Model of an ion on its first red and second blue sidebands: bounds on ⟨σz⟩

A doublet (σz = ±1, σ₊ = σ₋† = |↑⟩⟨↓|) couples to an untruncated oscillator a. In units of a's quantum,
H = a†a + 0.1σz + 0.6(aσ₊ + a†σ₋) + 0.2(a†²σ₊ + a²σ₋).
Enclose ⟨σz⟩ in the lowest of the states that H connects to |0,↓⟩ (no quanta).

Bounds are rounded outwards (lower ones down, upper ones up), and pivots are rounded down. Widths come from the printed numbers.

aσ₊ annihilates |0,↓⟩, and a†²σ₊ and a†σ₋ alternately generate |0,↓⟩, |2,↑⟩, |3,↓⟩, |5,↑⟩, |6,↓⟩, …. In this chain d(n) = ⟨n|H|n⟩ and β(n) = ⟨n−1|H|n⟩², counting sites from 0.
|3j,↓⟩: d(2j) = 3j − 0.1, β(2j) = 0.36(3j).
|3j+2,↑⟩: d(2j+1) = (3j+2) + 0.1 = 3j + 2.1, β(2j+1) = 0.04(3j+2)(3j+1).
Thus d = −0.1, 2.1, 2.9, 5.1, 5.9, 8.1, 8.9, 11.1, … and β = 0, 0.08, 1.08, 0.8, 2.16, 2.24, 3.24, 4.4, ….

The lowest state is a trial state for H + εσz, whose lowest level therefore obeys E(ε) ≤ E(0) + ε⟨σz⟩. So E(0) is needed from above, and E(±ε) from below. The state ψ = (100, −15, 5, −1) has Σψ² = 10251 and Σdψ² = −1000 + 472.5 + 72.5 + 5.1 = −449.9, and the links subtract 2(1500√0.08 + 75√1.08 + 5√0.8) ≥ 1013.3, so ⟨H⟩ ≤ (−449.9 − 1013.3)/10251 ≤ −0.1427. Its own value of σz, (−10000 + 225 − 25 + 1)/10251 ≈ −0.956, is no bound.

For ε = 0.05, d(2j) = 3j − 0.15 and d(2j+1) = 3j + 2.15. For any weight q > 0, a link can lower the energy by at most qψ(n)² + (β/q)ψ(n−1)², by a completed square. So H ≥ diag R, with R(n) = d(n) − q(n) − β(n+1)/q(n+1) and q(0) = 0. The weights q(2j) = 0.8(3j) and q(2j+1) = 0.8(3j+2) give
R(2j) = 3j − 0.15 − 0.8(3j) − 0.05(3j+1) = 0.45j − 0.2,
R(2j+1) = 3j + 2.15 − 0.8(3j+2) − 0.45 = 0.6j + 0.1.
Beyond site 3, R(n) ≥ R(4) = 0.7 ≥ x = −0.1909, so there the pivots of H − x, eliminated inwards by p(n) = d(n) − x − β(n+1)/p(n+1), are at least q(n). From q(4) = 4.8, rounding down:
p(3): 5.3409 − 2.16/4.8 → 4.8909
p(2): 3.0409 − 0.8/4.8909 → 2.8773
p(1): 2.3409 − 1.08/2.8773 → 1.9655
p(0): 0.0409 − 0.08/1.9655 → 0.0001
All are positive, so E(0.05) ≥ −0.1909.

For ε = −0.05, d(2j) = 3j − 0.05 and d(2j+1) = 3j + 2.05. The same q gives R(2j) = 0.45j − 0.1 and R(2j+1) = 0.6j. Beyond site 3, R(n) ≥ R(4) = 0.8 ≥ x = −0.0954, and from q(4) = 4.8:
p(3): 5.1454 − 2.16/4.8 → 4.6954
p(2): 3.0454 − 0.8/4.6954 → 2.875
p(1): 2.1454 − 1.08/2.875 → 1.7697
p(0): 0.0454 − 0.08/1.7697 → 0.0001
So E(−0.05) ≥ −0.0954.

Hence ⟨σz⟩ ≥ (−0.1909 + 0.1427)/0.05 = −0.964 and ⟨σz⟩ ≤ (−0.1427 + 0.0954)/0.05 = −0.946. With more digits in the energies:
last site kept | ε | lower | upper | width/range of σz
1 | ±0.1 | −1.05 | −0.85 | 0.10
1 | ±0.01 | −1.84 | −0.07 | 0.89
1 | ±0.001 | −9.8 | 7.9 | 8.9
3 | ±0.1 | −0.960 | −0.949 | 0.0055
3 | ±0.01 | −0.9597 | −0.9504 | 0.0047
3 | ±0.001 | −0.997 | −0.913 | 0.042
7 | ±0.1 | −0.9593 | −0.9499 | 0.0047
7 | ±0.01 | −0.95556 | −0.95463 | 4.7e-4
7 | ±0.001 | −0.955143 | −0.955049 | 4.7e-5

The curvature −E″(0) ≈ 0.092 adds about 0.092|ε| to the width at small ε, while errors in the energies are divided by |ε|. From the row with last site 7 and ε = ±0.001, −0.955143 ≤ ⟨σz⟩ ≤ −0.955049.